O(3) quantum rotors on the triangular tube

Each site of the infinite triangular tube (three legs, joined by a triangle of rungs at every step) has a unit vector n with 3 components, whose squared angular momentum L² has levels l(l + 1). A site has 2 leg bonds and 2 rung bonds.
H = ½ Σ L_i² − Σ_leg n_i·n_j − 3 Σ_rung n_i·n_j.
Bound the ground-state energy per site, e.

Bounds are rounded outwards (lower ones down, upper ones up). Gaps come from the printed bounds.

Write the coupling as −4n·γn, where the matrix γ has 1/8 on leg bonds and 3/8 on rung bonds. Then −1 ≤ γ ≤ 1, and dropping L² gives e ≥ −4. Next give each bond the share |γ_ij| of its ends' kinetic energy. Its ground state is rotation invariant, and there it is |γ_ij| times the pendulum L² − 8 cos θ, with cos θ = n_i·n_j, which is tridiagonal on the zonal harmonics C_l, since cos θ C_l = ((l + 1)C_(l+1) + l C_(l−1))/(2l + 1). Its off-diagonal entries are negative, so putting any positive numbers in place of the C_l bounds it by the least ratio of a row's value to its C_l. Successive ratios C_l/C_(l−1) = 0.565, 0.338, 0.219, 0.178, 1, 1, … give at least −4.524. The shares add up to ½ per site, so e ≥ −2.262.

Completing a square gives L_i² ≥ div F_i − F_i² for any tangent field F_i. For a matrix B = b(γ), let F_i be the part of (Bn)_i tangent to the sphere, and s = n_i·(Bn)_i. Then L_i² ≥ 2(B_ii − s) + s² − (Bn)_i², and s² − 2s ≥ −1. What is left of H is a quadratic form in unit vectors, which its extreme eigenvalue bounds, so
e ≥ tr b − 1/2 − ½ max(b² + 8γ),
with the trace taken per site and the maximum over −1 ≤ γ ≤ 1. Closed walks, with steps u = 1/8 and v = 3/8, give tr γ² = 2u² + 2v² = 5/16, tr γ³ = 2v³ = 27/256, tr γ⁴ = 6u⁴ + 24u²v² + 6v⁴ = 177/1024, tr γ⁵ = 40u²v³ + 10v⁵ ≈ 0.107 and tr γ⁶ = 20u⁶ + 180u⁴v² + 180u²v⁴ + 22v⁶ ≈ 0.123, while tr γ = 0.
b = 2.31 − 1.73γ has tr b = 2.31 and b² + 8γ = 5.3361 + 0.0074γ + 2.9929γ² ≤ 8.337, so e ≥ −2.359.
b = 2.8 − 1.7γ − 0.78γ² has tr b = 2.55625 and b² + 8γ = 7.84 − 1.52γ − 1.478γ² + 2.652γ³ + 0.6084γ⁴ ≤ 8.103, so e ≥ −1.996.
b = 2.84 − 1.49γ − 0.68γ² − 0.36γ³ has tr b ≈ 2.58953 and b² + 8γ = 8.0656 − 0.4632γ − 1.6423γ² − 0.0184γ³ + 1.5352γ⁴ + 0.4896γ⁵ + 0.1296γ⁶ ≤ 8.099, so e ≥ −1.960.
The spherical model's b = √(8 − 8γ) has tr b ≥ 2.6308 by Gauss quadrature, so e ≥ −1.870, which is the spin-wave energy less 1/2.

From above, independent rotors with |ψ|² = exp(κ cos θ) have ⟨cos θ⟩ = m(κ) = coth κ − 1/κ and energy ¼κm − 4m². At κ = 5.1, m = 0.8040 and e ≤ −1.560. The bound from a Jastrow state, |ψ|² = exp(−0.49 × potential energy), is only −0.703. If |ψ|² is the distribution of the directions of correlated Gaussian vectors, the bound is only −1.250.

The table collects the lower bounds, by the degree of b. Gaps to −1.560 are relative to the best trial state's |e|, 1.560.
method | e ≥ | gap | seconds
single bonds | −2.262 | 45% | –
degree 1 | −2.359 | 51% | 0.002
degree 2 | −1.996 | 28% | 0.006
degree 3 | −1.960 | 26% | 0.007
degree 5 | −1.900 | 22% | 0.01
degree 8 | −1.881 | 21% | 0.06
square root | −1.870 | 20% | 0.09
So −1.870 ≤ e ≤ −1.560. Second-order perturbation theory gives −(1 + 9)/6 ≈ −1.667, which isn't excluded. Spin waves give −4 + 2.631 ≈ −1.37, above a trial state.

With the coupling scaled, and the better lower bound's gap relative to the size of the upper bound:
factor | e ≥ (bonds) | e ≥ (square root) | e ≤ | state | gap
1/8 | −0.0791 | −0.0445 | −0.0245 | Jastrow | 82%
1/4 | −0.280 | −0.182 | −0.087 | Gaussian | 109%
1/2 | −0.855 | −0.640 | −0.401 | product | 60%
2 | −5.44 | −4.78 | −4.38 | product | 9.1%
4 | −12.26 | −11.24 | −10.72 | product | 4.9%
16 | −56.29 | −53.98 | −53.06 | product | 1.7%